Stability against breakup of charges (+5, −1, −2, −1, −1) of masses (3, 3, 1.5, 1, 1)

Five point charges move in continuous three-dimensional space, with H = Σ pᵢ²/2mᵢ + Σᵢ<ⱼ qᵢqⱼ/rᵢⱼ and ħ = 1. Particles 1 to 5 have charges +5, −1, −2, −1, −1 and masses 3, 3, 1.5, 1, 1. E is the bottom of the spectrum, at zero total momentum, with identical particles symmetric in space. Labels such as 12 name groups of particles. Is there a bound state, and by how much?

All bounds are rounded outwards (lower ones down, upper ones up). Percentages come from the printed numbers and, except the first trial function's, are rounded down.

By the HVZ theorem the continuum starts at the lowest breakup into two fragments. A trial energy proves binding only against lower bounds on those. A fragment with no attraction counts as 0, and a pair with attraction −g/r and ν = 1/mᵢ + 1/mⱼ has −g²/(2ν). Triples are bounded below by a verified local energy (Barta) or by their pairs, and quadruples by a splitting into triples. Upper bounds come from Gaussians or from their own breakups. Rounded outwards:
12: g = 5, ν = 2/3, energy −18.75
13: g = 10, ν = 1, energy −50
14, 15: g = 5, ν = 4/3, energy −9.375
123: [−59.860, −59.731], at least 19% below its pair 13
124, 125: [−25.676, −25.627], at least 36% below its pair 12
134, 135: [−54.036, −53.922], at least 7.8% below its pair 13
145: [−16.637, −16.613], at least 77% below its pair 14
1234, 1235: [−62.097, −61.742]
1245: [−30.718, −30.504]
1345: [−56.602, −56.342]

The breakups, up to symmetry, are:
fragments | their charges | energy
1234 + 5 | +1, −1 | [−62.097, −61.742]
123 + 45 | +2, −2 | [−59.860, −59.731]
1345 + 2 | +1, −1 | [−56.602, −56.342]
134 + 25 | +2, −2 | [−54.036, −53.922]
245 + 13 | −3, +3 | −50
1245 + 3 | +2, −2 | [−30.718, −30.504]
124 + 35 | +3, −3 | [−25.676, −25.627]
345 + 12 | −4, +4 | −18.75
145 + 23 | +3, −3 | [−16.637, −16.613]
234 + 15 | −4, +4 | −9.375
2345 + 1 | −5, +5 | 0
The lowest is 1234 + 5. If the lowest breakup has oppositely charged fragments, their 1/r tail binds them. Here every breakup is of that type. So the system is bound whatever a trial function gives.

A first trial function is exp(−Σ aᵢⱼrᵢⱼ²), with a₁₂ = 8.5, a₁₃ = 27, a₁₄ = a₁₅ = 0.51 and the rest zero. Its kinetic energy is (3/2)Σaν ≈ (3/2)(8.5 × 2/3 + 27 × 1 + 2 × 0.51 × 4/3) ≈ 51.0. Each ⟨1/r⟩ is √(8/(πΩ)), where Ω is the pair's resistance in a network of conductances aᵢⱼ: Ω₁₂ = 0.1176, Ω₁₃ = 0.03704, Ω₁₄ = Ω₁₅ = 1.961, Ω₂₃ = 0.1547, Ω₂₄ = Ω₂₅ = 2.078, Ω₃₄ = Ω₃₅ = 1.998, Ω₄₅ = 3.922. The potential energy is −5 × 4.653 − 10 × 8.292 − 10 × 1.140 + 2 × 4.057 + 2 × 1.107 + 4 × 1.129 + 0.8058 ≈ −101.9. The total, about −50.9, is 18% short of −62.097.

Sums of such Gaussians, symmetrized and with every aᵢⱼ locally optimized as a random search adds terms, under a growing cap on their widths, give in ball arithmetic the upper bounds U. Margins are relative, and rounded down.
Gaussians | U | margin below −62.097 | below −61.742 (no proof) | seconds
1 | −52.1 | −16.1% | −15.7% | 0.03
4 | −61.0 | −1.77% | −1.21% | 0.2
12 | −62.2 | 0.165% | 0.741% | 0.8
35 | −62.573 | 0.766% | 1.34% | 2.1
100 | −62.637 | 0.869% | 1.44% | 6.3
300 | −62.646 | 0.884% | 1.46% | 34

U first passes −62.097 with 12 Gaussians. The system is bound, by at least 0.549. A separate splitting of H into triples gives E ≥ −63.42, so the binding energy is at most 1.68.

In the last trial state (⟨1/r⟩ is rounded so as to raise the energy, and ⟨r⟩ is uncertified):
pairs | qᵢqⱼ | ⟨1/r⟩ | ⟨r⟩ | ⟨r⟩ of the pair alone
12 | −5 | 6.2745 | 0.247 | 0.200
13 | −10 | 9.6802 | 0.156 | 0.150
14, 15 | −5 | 1.7378 | 0.941 | 0.400
23 | +2 | 4.7919 | 0.286 | –
24, 25 | +1 | 1.5692 | 0.967 | –
34, 35 | +2 | 1.6422 | 0.953 | –
45 | +1 | 0.96988 | 1.41 | –